Lower bounds from smaller clusters, for charges (+1, −2, +3, −1, −1) of masses (10, 10, 2, 1, 1) in a plane

Five point charges move in a continuous plane, with H = Σ pᵢ²/2mᵢ + Σᵢ<ⱼ qᵢqⱼ/rᵢⱼ and ħ = 1. Particles 1 to 5 have charges +1, −2, +3, −1, −1 and masses 10, 10, 2, 1, 1. E is the bottom of the spectrum, at zero total momentum, with identical particles symmetric in space. Labels such as 12 name groups of particles. Bound E by splitting H.

Bounds are rounded outwards (lower ones down, upper ones up). Gaps, and percentages of them, come from the printed numbers.

If H is split into pieces, E is at least the sum of their ground energies. An attraction −g/r with kinetic energy νk²/2, where the momentum k is conjugate to the separation, has the ground energy −2g²/ν. An isolated pair has ν = 1/mᵢ + 1/mⱼ:
attracting pairs | g | ν | energy alone
12 | 2 | 0.2 | −40
14, 15 | 1 | 1.1 | −20/11
23 | 6 | 0.6 | −120
34, 35 | 3 | 1.5 | −12

Drop the repulsions (13, 24, 25, 45) and divide each particle's kinetic energy equally among its attractions. Rounded down, the pairs get ν₁₂ = 1/12; ν₁₄ = ν₁₅ = 8/15; ν₂₃ = 0.2166; ν₃₄ = ν₃₅ = 2/3, so E ≥ −2[4/(1/12) + 2 × 1/(8/15) + 36/0.2166 + 2 × 9/(2/3)] ≥ −489.91. Better, particle 1 gives all to 12; 2 gives 0.75 to 12 and 0.25 to 23; 3 gives all to 23; 4 gives 0.25 to 14 and 0.75 to 34; 5 gives 0.25 to 15 and 0.75 to 35. Then ν₁₂ = 0.175; ν₁₄ = ν₁₅ = 0.25; ν₂₃ = 0.525; ν₃₄ = ν₃₅ = 0.75, and E ≥ −2[4/0.175 + 2 × 1/0.25 + 36/0.525 + 2 × 9/0.75] ≥ −246.86.

At zero total momentum p₁ can be eliminated, and any combination Σcₙpₙ with cⱼ − cᵢ = 1 (and c₁ = 0) is conjugate to the separation of i and j. A semidefinite program picks
k₁₂ = p₂ + 0.856p₃ + 0.596p₄ + 0.596p₅, ν₁₂ = 0.1865
k₁₄ = 0.059p₂ + 0.073p₃ + p₄ + 0.064p₅, ν₁₄ = 0.295
k₁₅ = 0.059p₂ + 0.073p₃ + 0.064p₄ + p₅, ν₁₅ = 0.295
k₂₃ = −0.132p₂ + 0.868p₃ + 0.127p₄ + 0.127p₅, ν₂₃ = 0.584
k₃₄ = −0.025p₂ − 0.103p₃ + 0.897p₄ − 0.008p₅, ν₃₄ = 0.902
k₃₅ = −0.025p₂ − 0.103p₃ − 0.008p₄ + 0.897p₅, ν₃₅ = 0.902
To three decimals, Σνk² is 0.2p₂² + 0.599p₃² + 1.098p₄² + 1.098p₅² + 0.2p₂·p₃ + 0.2p₂·p₄ + 0.2p₂·p₅ + 0.2p₃·p₄ + 0.2p₃·p₅ + 0.201p₄·p₅, and twice the kinetic energy is 0.2p₂² + 0.6p₃² + 1.1p₄² + 1.1p₅² + 0.2p₂·p₃ + 0.2p₂·p₄ + 0.2p₂·p₅ + 0.2p₃·p₄ + 0.2p₃·p₅ + 0.2p₄·p₅. Unrounded, the latter minus the former is positive semidefinite. So E ≥ −2[4/0.1865 + 2 × 1/0.295 + 36/0.584 + 2 × 9/0.902] ≥ −219.66.

A triple can also keep part of a repulsion. Each takes a positive part of the kinetic form, which fixes its three ν (rounded here, with their shares of the isolated values; the rest of each is spent in triples that lack that pair). Its energy is at least inf (hφ)/φ for its Hamiltonian h and any φ > 0 (Barta). Here log φ is a polynomial of 255 terms in compactified distances, and Bernstein expansions verify the infimum. With optimized shares:
145: potential −0.53/r₁₄ − 0.53/r₁₅ + 0.65/r₄₅, with ν₁₄ = 0.2605 (24%), ν₁₅ = 0.2605 (24%), ν₄₅ = 0.2818 (14%). Its pair 14 alone would have −2.157, and the triple is above −2.198.
123: potential −2/r₁₂ − 3.3/r₂₃ + 2.34/r₁₃, with ν₁₂ = 0.1811 (91%), ν₂₃ = 0.3281 (55%), ν₁₃ = 0.2981 (50%). Its pair 23 alone would have −66.38, and the triple is above −66.976.
234 (and likewise 235): potential −1.35/r₂₃ − 2.25/r₃₄ + 2/r₂₄, with ν₂₃ = 0.1359 (23%), ν₃₄ = 0.5622 (37%), ν₂₄ = 0.3144 (29%). Its pair 23 alone would have −26.82, and the triple is above −27.789.
345: potential −0.27/r₃₄ − 0.27/r₃₅ + 0.35/r₄₅, with ν₃₄ = 0.1295 (8.6%), ν₃₅ = 0.1295 (8.6%), ν₄₅ = 0.0947 (4.7%). Its pair 34 alone would have −1.126, and the triple is above −1.132.
134 (and likewise 135): potential −0.47/r₁₄ − 0.48/r₃₄ + 0.33/r₁₃, with ν₁₄ = 0.4148 (38%), ν₃₄ = 0.4081 (27%), ν₁₃ < 0.0001. Its pair 34 alone would have −1.129, and the triple is above −1.940.
No attraction goes to 124 or 125. So E ≥ −2.198 − 66.976 − 2 × 27.789 − 1.132 − 2 × 1.940 ≥ −129.77.

From above, 300 correlated Gaussians give E ≤ −124.42, in ball arithmetic. Relative to that energy:
pieces | E ≥ | gap | seconds
pairs, equal shares | −489.91 | 294% | –
pairs, tuned shares | −246.86 | 98% | –
pairs, mixed momenta | −219.66 | 77% | 0.03
triples | −129.77 | 4.3% | 140
Thus −129.77 ≤ E ≤ −124.42, from the row for triples. Triples close 94% of the gap that pairs leave.

The rest is uncertified. The triples' own trial energies add up to −128.62, so up to about 21% of their gap comes from bounding them, and the rest from the splitting. With the repulsions dropped, the best triples would give about −216. In the Gaussian state the repulsion is 6.45 (13), 12.6 (24, 25) and 1.87 (45), or 22% of the pairs' gap of 95.24. Each triple's mean in that state exceeds its bound. The last column is the loss, relative to |E|, of the best splitting without that triple and its copies.
triple | mean | excess, over all copies | loss without it
145 | −1.194 | 1.004 | 0.79%
123 | −65.416 | 1.560 | 31%
234 (×2) | −27.119 | 1.340 | 20%
345 | −0.607 | 0.525 | under 0.5%
134 (×2) | −1.484 | 0.912 | 1.5%

The relaxations' optimal ⟨1/r⟩, beside the Gaussian state's:
pairs | coupling | pairs' optimum | triples' optimum | Gaussians
12 | −2 | 42.9 | 6.0 | 2.25
13 | +3 | dropped | 3.2 | 2.15
14, 15 | −1 | 13.6 | 5.0 | 3.15
23 | −6 | 41.1 | 39 | 39.9
24, 25 | +2 | dropped | 4.3 | 3.14
34, 35 | −3 | 13.3 | 5.1 | 3.24
45 | +1 | dropped | 1.5 | 1.87